Closed-form bounds for 9,10-diphenylanthracene in the Hubbard model

The molecule is C₂₆H₁₈, with the SMILES c1ccc(-c2c3ccccc3c(-c3ccccc3)c3ccccc23)cc1. Its 26 carbons, numbered in that order, have one π orbital each, and the 30 bonds are 1–2–…–18, 19–20–21–22–23–24, 25–26, 1–26, 4–25, 5–24, 6–11, 12–19, 13–18 and 19–24. The Hamiltonian is H = −t Σ hᵢⱼ + U Σ nᵢ↑nᵢ↓, where hᵢⱼ = Σσ (c†ᵢσ cⱼσ + h.c.) hops along a bond. Here t = 1 and U = 6, so energies are in units of t.

We bracket E₀, the lowest energy of this finite lattice model with 26 π electrons, from the bond graph and its spectrum. Working figures are rounded, while bounds come from interval arithmetic.

Bounds are rounded outwards (lower ones down, upper ones up), and working figures to the nearest. Gaps and percentages come from the printed bounds, and a percentage after “at least” is rounded down.

The graph is bipartite, with the 13 atoms 1, 3, 5, 7, 9, 11, 13, 15, 17, 19, 21, 23 and 25 on one sublattice and 13 on the other, so by Lieb's theorem the ground state has spin 0. Its adjacency matrix A has no zero eigenvalues, and the eigenvalues are ±x, where y = x² solves y¹³ − 30y¹² + 393y¹¹ − … − 256 = 0. So x = 2.56155, 2.17009, 2 (twice), 1.56155, 1.48119, 1 (six times) and 0.31111. Dropping the repulsion gives E₀ ≥ −2Σx ≥ −36.171.

Langer and Mattis's bound splits H − 39 by spin, into two copies of Tσ + 1.5Σsᵢ(nᵢσ − ½), where Tσ is one spin's hopping and sᵢ = 2nᵢ,−σ − 1 = ±1 is conserved. With s the diagonal matrix of those signs, each is at least −½tr√(A² + 2.25 − 1.5(As + sA)). Changing sign on one sublattice reverses only the last term, so by concavity it can be dropped:
E₀ ≥ 39 − tr√(A² + 2.25) ≈ 39 − 2(2.9684 + 2.6380 + 2×2.5000 + 2.1653 + 2.1081 + 6×1.8028 + 1.5319) = −15.4570, and the certified bound is E₀ ≥ −15.457.

Counting closed walks avoids the eigenvalues. From tr A² = 60, Jensen's inequality gives E₀ ≥ 39 − 26√(30/13 + 2.25) ≥ −16.507. The graph has 30 bonds, 42 two-bond paths, 62 three-bond paths, eight three-armed stars and five 6-cycles, so tr A⁴ = 2×30 + 4×42 = 228 and tr A⁶ = 2×30 + 12×42 + 6×62 + 12×8 + 12×5 = 1092. The Gauss rule with these moments of y = x² has nodes at the roots of 97y² − 613y + 564, 1.1178 and 5.2018, with weights 18.4247 and 7.5753. It can only overestimate √(y + 2.25), whose fourth derivative is negative, so E₀ ≥ −15.492, which recovers 97% of the 1.050 that Jensen lost.

For upper bounds, let the two spins fill the negative levels of −A with opposite staggered potentials ±Δ. At Δ = 2.6, with ω = √(x² + Δ²), each eigenvalue ±x contributes −x²/ω to the hopping energy and Δ/ω to the total staggered moment.

x | eigenvalues | ω | x²/ω | Δ/ω
2.56155 | 2 | 3.64987 | 1.79775 | 0.71235
2.17009 | 2 | 3.38663 | 1.39055 | 0.76772
2.00000 | 4 | 3.28024 | 1.21942 | 0.79262
1.56155 | 2 | 3.03289 | 0.80400 | 0.85727
1.48119 | 2 | 2.99231 | 0.73319 | 0.86889
1.00000 | 12 | 2.78568 | 0.35898 | 0.93334
0.31111 | 2 | 2.61855 | 0.03696 | 0.99292

The hopping energy is −18.71034, and the moment per atom is m = 0.875725. Each atom's double occupancy is (1 − mᵢ²)/4, and uneven moments only lower the total, so this spin-density wave's repulsion is at most 39(1 − m²) ≈ 9.09112, and E₀ ≤ −9.619. A self-consistent unrestricted determinant reaches −9.635, with |n↑ − n↓| = 0.89 (1, 2, 3, 7, 8, 9, 10, 14, 15, 16, 17, 18, 20, 21, 22, 23, 25, 26), 0.85 (5, 12) and 0.84 (4, 6, 11, 13, 19, 24) on the atoms in brackets.

A product of singlets puts the six-electron ground state on the hexagons {1, 2, 3, 4, 25, 26}, {6, 7, 8, 9, 10, 11}, {13, 14, 15, 16, 17, 18} and {19, 20, 21, 22, 23, 24} (at most −2.6485 each), and leaves one electron on each of atoms 5 and 12. The other six bonds average to zero, so E₀ ≤ −10.593.

With the product of singlets, −15.457 ≤ E₀ ≤ −10.593, a gap of 46% of that state's binding energy from separate atoms. A matrix-product state of bond dimension 200 reaches −12.313, so at least 35% of that gap is on the upper side. The ground state is also a trial state at any other U′, with energy E₀ + (U′ − 6)D, where D = Σ⟨nᵢ↑nᵢ↓⟩. Langer and Mattis's bound is −24.049 at U′ = 2.5 and −8.270 at U′ = 13.5, so (−8.270 + 12.313)/7.5 ≤ D ≤ (−12.313 + 24.049)/3.5. The mean double occupancy D/26 therefore lies between 0.020 and 0.129.